Which of these steps are valid? Checking proposed lower bounds for the ¹S energy of Xe⁴⁴⁺

In Xe⁴⁴⁺, N = 10 electrons move around a fixed nucleus of charge Z = 54. In atomic units their nonrelativistic Hamiltonian is H = Σ h_i + Σ 1/r_ij, with h = −½∇² − Z/r and the second sum over the 45 pairs. We bound E, the lowest energy with total spin S = 0, orbital angular momentum L = 0 and even parity, in the continuum and not just in a basis set. H conserves those and the z components of S and L, so we fix them all. States and levels of H always mean those of this sector. Working is shown rounded, but the final bounds have been verified in interval arithmetic from the exact integrals. Bounds on E are rounded outwards, and other bounds may be too. Some working uses unrounded values, so its last digits may not match, and a number printed as zero may only be small.

Shells and pairs
The levels of h are −Z²/2n², which is −1458 for the K shell (1s) and −364.5 for the L shell (2s and 2p). Call everything orthogonal to them external, or X. There h ≥ −Z²/18 = −162.0. The lowest occupation of the shells is K²L⁸, with a one-electron energy of −2Z² = −5832. Its only ¹S term comes from the configuration 1s² 2s² 2p⁶. Call it Φ. Here are the hydrogenic pair states, with the mean number of pairs that Φ has in each.
pair | number | ⟨r₁₂⟩ | ⟨1/r₁₂⟩
1s² ¹S | 1 | 0.04051 | 33.75
1s2s ¹S | 1 | 0.1143 | 12.52
1s2s ³S | 3 | 0.1160 | 10.15
1s2p ¹P° | 3 | 0.09460 | 14.03
1s2p ³P° | 9 | 0.09966 | 12.19
2s² ¹S | 1 | 0.1568 | 8.121
2s2p ¹P° | 3 | 0.1246 | 10.34
2s2p ³P° | 9 | 0.1649 | 7.172
2p² ¹S | 1 | 0.1265 | 11.71
2p² ³P | 9 | 0.1337 | 8.859
2p² ¹D | 5 | 0.1308 | 9.998
The pairs 2s² ¹S and 2p² ¹S have the same symmetry. The element between them is 0.03496 for r₁₂.

The upper bound
Summed over the pairs, the repulsion is 33.75 + 12.52 + 3·10.15 + 3·14.03 + 9·12.19 + 8.121 + 3·10.34 + 9·7.172 + 11.71 + 9·8.859 + 5·9.998 = 473.6, so the hydrogenic state has the energy −5358.4. With Z − q in place of Z in its orbitals, it has −2(Z² − q²) + 8.771(Z − q). That is least at q = 2.19, and gives E ≤ −5367.9. Hydrogenic orbitals with the separate charges 53.6 for 1s, 51.7 for 2s and 50 for 2p, made orthogonal in order of n, give E ≤ −5372.7.

A valid lower bound to start from
Bazley's inequality says that 1/r₁₂ ≥ Π(Π r₁₂ Π)⁻¹Π for any projector Π on pair states. For each pair we may choose Π according to where the other electrons are, since that commutes with everything that acts on the pair. Take Π to project on the KK, KL or LL pair states, whichever makes the number of K electrons 2. The resulting Hamiltonian conserves the occupation of the shells. With two K electrons, each pair within the K and L shells keeps a repulsion of 1/⟨r₁₂⟩. The exception is 2s² ¹S with 2p² ¹S, whose 2 × 2 matrix has to be inverted. That gives them 6.798 and 8.423, with −1.878 between them. All other pairs keep nothing.

Φ keeps a repulsion of 24.69 + 8.751 + 3·8.624 + 3·10.57 + 9·10.03 + 6.798 + 3·8.028 + 9·6.063 + 8.423 + 9·7.481 + 5·7.644 = 380.8, which gives an energy of −5451.2. Each other occupation that occurs in the sector has a floor under its energy.
occupation | one-electron energy ≥ | lowest term | repulsion kept | floor
K²L⁷X | −5629.5 | 1s² 2s² 2p⁵ ²P° | 309.3 | −5320.2
K²L⁶X² | −5427.0 | 1s² 2s² 2p⁴ ³P | 245.4 | −5181.6
Of the remaining occupations that symmetry doesn't rule out, K²L⁵X³ has the lowest floor, −5035.6.
So −5451.3 ≤ E ≤ −5372.7. Here, as exercises, are some proposals for other steps that a proof might take. We set them knowing the answers, and any of them may be wrong on purpose. An operator inequality has to hold in every state, so one test function can refute it, but only an argument can confirm it.

Proposal 1
For the pair state ψ = 1s2p ¹P°, use 1/r₁₂ ≥ w|ψ⟩⟨ψ| with w = 1/√(⟨r₁²⟩ + ⟨r₂²⟩), from the orbitals' mean square radii.
Check: Here w = 1/√(0.001029 + 0.01029) = 9.40. The sharpest test is the function f = r₁₂ψ, for which the left side is ⟨f|1/r₁₂|f⟩ = ⟨r₁₂⟩ = 0.0946 and the right side is w⟨r₁₂⟩² = 0.0841. So the step is valid, and follows from Bazley's inequality, which keeps 1/0.09460 = 10.6.

Proposal 2
Sharpen Bazley's inequality for the KL and LL pairs of Φ, by letting a pair that leaves its shells attract with strength κ = 19. Those pairs now lose Δ = 83.8 of their repulsion, and the parts of ψ/r₁₂ that leave their shells have a total squared norm of σ² = 2030. The Schur complement cuts the loss to 1/(1/Δ + κ/σ²) = 47.0. Since −5320.2 − κ is still high enough, E ≥ −5414.5.
Check: The inequality for each pair is right. But a state pays κ once for every pair whose removal leaves the same shells as removing one of those pairs from K²L⁸. The lowest floor after paying is that of K²L⁷X, which has nine such pairs, and falls to −5320.2 − 9·19 = −5491.2. So the step is unproved, and that floor is all that it gives.

Proposal 3
Use Onsager's inequality, Σ 1/r_ij ≥ Σ (w∗σ)(r_i) − ½∫σ(w∗σ) − Nw(0)/2 for any charge σ, with w(r) = (1 − exp(−r²/0.029²))/r.
Check: This w is at most 1/r. The argument also needs the w-energy of the electrons minus σ to be nonnegative, so the Fourier transform of w must be nonnegative. That would make w largest at 0. But w(0) = 0, and two opposite unit charges a distance 0.029 apart have the energy w(0) − w(0.029) = −21.8. So the argument is false.

Proposal 4
Turn a pair term into a one-electron term. If there are n L electrons, the number of pairs among them is at least 8n − 35.5.
Check: There are n(n − 1)/2 pairs. In Φ that is 28, against 28.5. Completing the square for any real n would need the constant 8.5²/2 = 36.125. But n is a whole number, and 8n − n(n − 1)/2 is then at most 36, which it reaches at n = 8. So the step is false.

Proposal 5
Keep part of the repulsion in all the other pair states too. With ψ = 2p² ¹S, V = 1/r₁₂ and Q = 1 − |ψ⟩⟨ψ|, use V ≥ 1.82|ψ⟩⟨ψ| + 0.5QVQ.
Check: Bazley's loss Δ = 11.71 − 1/0.1265 = 3.80 is a Schur complement: it is what the coupling QVψ costs when all of QVQ is there to resist it. With only 0.5 of QVQ left, the cost is Δ/0.5 = 7.61, and it is reached by f = [1 + c(r₁₂ − ⟨r₁₂⟩)]ψ with c = 1/(0.5⟨r₁₂⟩) = 15.8. So ψ can keep up to 4.101, and the step is valid.

Proposal 6
Suppose that an outer electron feels the screening potential 9/(r + 0.028). Make its levels exactly solvable, with 9/(r + 0.028) ≥ 3.6/r − 0.06/r².
Check: Multiplied by r²(r + 0.028), this says that 5.40r² − 0.0408r + 0.00168 ≥ 0. That needs 0.0408 to be at most 2√(5.40·0.00168) = 0.190. So the step is valid. The last term lowers (l + ½)² by 0.12, to 2.13 for l = 1. So the 2p level is at least −(54 − 3.6)²/2(0.5 + √2.13)², or −331.

Proposal 7
Give both ψ = 1s2s ¹S and the excited pair ψ′ = 1s3s ¹S some repulsion, with 1/r₁₂ ≥ 7.83|ψ⟩⟨ψ| + 2.5|ψ′⟩⟨ψ′|.
Check: The mean distances are 0.1143 and 0.2517, whose inverses are 8.75 and 3.97, so each term would be valid alone. But the two states have the same symmetry, and r₁₂ has an element of size 0.0337 between them. The sum is valid exactly if the 2 × 2 matrix of r₁₂ is at most diag(1/7.83, 1/2.5). The diagonal margins are 0.0134 and 0.148, and their geometric mean, 0.0447, has to be at least that element. So the step is valid. The second coefficient could go up to 2.97.